Three electrons on a ring with a barrier

Three electrons (ħ = m = 1) move in the continuum on a ring of circumference 12, with −6 ≤ x ≤ 6, in the potential v(x) = 0.5χ[−0.25, 0.25], where χ is 1 on its interval and 0 elsewhere. They have the softened Coulomb repulsion w(r) = 2/√(r² + 1) along the chord r = (12/π)|sin(πΔx/12)|. E is the lowest doublet without flux. What does a flux Φ of half a quantum do?

Bounds, including those on w and one-electron levels, are rounded outwards (lower ones down, upper ones up). Tabulated gaps come from the printed numbers.

The lowest one-electron levels are:
Φ | orbital | free wavenumber | energy to first order in v | certified at least
0 | 1 | 0 | 0 + 0.021 | 0.013
0 | 2, 3 | ±(1/6)π | 0.137 + 0.021 ± 0.021 | 0.137, 0.175
0 | 4, 5 | ±(1/3)π | 0.548 + 0.021 ± 0.020 | 0.549, 0.589
½ | 1, 2 | ±(1/12)π | 0.034 + 0.021 ± 0.021 | 0.034, 0.066
½ | 3, 4 | ±(1/4)π | 0.308 + 0.021 ± 0.020 | 0.308, 0.348
Dropping w gives E ≥ 2 × 0.013 + 0.137 = 0.163, and w ≥ w(12/π) ≥ 0.506 for each of three pairs raises that to 1.681.

A preliminary trial state gives E ≤ 2.3. Bazley's inequality w ≥ P[P(w + c)⁻¹P]⁻¹P − c holds for any projection P and shift c > 0. If P keeps the orbital products with energy under the cutoff 2.3 + 3c, all others stay at or above 2.3, and a finite matrix gives the bound. Projected singly, the pairs in the orbitals (1,1,2), even or odd under exchange, would trade means for harmonic means:
pair | number | ⟨w⟩ | 1/⟨1/(w + 0.2)⟩ − 0.2
(1,1) even | 1 | 0.925 | 0.784
(1,2) odd | 1.5 | 0.904 − 0.291 ≈ 0.613 | 0.590
(1,2) even | 0.5 | 0.904 + 0.291 ≈ 1.195 | 1.041
First order is about 0.163 + 0.925 + 1.5 × 0.613 + 0.5 × 1.195 ≈ 2.605. The cutoff 2.9 keeps 130 doublets and gives 2.293. The best trial state's main configurations in the first eight orbitals have these uncertified weights.
orbitals | energy | in that matrix's lowest state | in the best trial state
(1,1,2) | 2 × 0.013 + 0.137 = 0.163 | 0.6444 | 0.6441
(2,3,3) | 0.137 + 2 × 0.175 = 0.487 | 0.1566 | 0.1563
(1,2,5) | 0.013 + 0.137 + 0.589 = 0.739 | 0.0595 | 0.0594
(1,3,4) | 0.013 + 0.175 + 0.549 = 0.737 | 0.0589 | 0.0588
(1,2,3) | 0.013 + 0.137 + 0.175 = 0.325 | 0.0419 | 0.0419
(1,1,4) | 2 × 0.013 + 0.549 = 0.575 | 0.0097 | 0.0097
(3,4,5) | 0.175 + 0.549 + 0.589 = 1.313 | 0.0082 | 0.0083
all others | – | 0.0208 | 0.0215

Rayleigh–Ritz gives upper bounds, and gaps are relative to w's effect, 2.13.
c | cutoff | states | lower | upper | gap | time
0.2 | 2.9 | 130 | 2.29320 | 2.29365 | 0.021% | 80 ms
1 | 5.3 | 335 | 2.293438 | 2.293500 | 0.0029% | 0.21 s
3 | 11.3 | 1028 | 2.2934744 | 2.2934810 | 0.00031% | 1.6 s
At the fixed cutoff 5.3, c = 0.05 gives 2.293393, c = 0.5 gives 2.293421, c = 1 gives 2.293438 and c = 1.1 gives only the omitted states' 5.3 − 3 × 1.1 = 2. Altogether 2.2934744 ≤ E ≤ 2.2934810. Even without w, the enclosures of the orbital energies would leave a gap of 2.3×10⁻⁶.

The same method encloses the other states.
state | bound without w | main orbitals and weight | lower | upper | minus E
lowest quartet at Φ = 0 | 0.325 | (1,2,3), 96% | 2.2814185 | 2.2814286 | [−0.0120625, −0.0120458]
lowest doublet at Φ = ½ | 0.134 | (1,1,2), 63% | 2.2631824 | 2.2631895 | [−0.0302986, −0.0302849]
lowest quartet at Φ = ½ | 0.408 | (1,2,3), 96% | 2.3591665 | 2.3591743 | [0.0656855, 0.0656999]
The flux lowers the ground state by between 0.0182290 and 0.0182462. The ground state is a quartet at Φ = 0 and a doublet at Φ = ½.

Other repulsions give:
w | ground state at Φ = 0 | at Φ = ½ | shift
0.2/√(r² + 1) | doublet [0.40408, 0.40410] | doublet [0.37514, 0.37516] | [−0.02896, −0.02892]
0.5/√(r² + 1) | doublet [0.74592, 0.74596] | doublet [0.71750, 0.71753] | [−0.02846, −0.02839]
1/√(r² + 1) | doublet [1.28399, 1.28402] | doublet [1.25505, 1.25509] | [−0.02897, −0.02890]
3/√(r² + 1) | quartet [3.23431, 3.23433] | doublet [3.23121, 3.23124] | [−0.00312, −0.00307]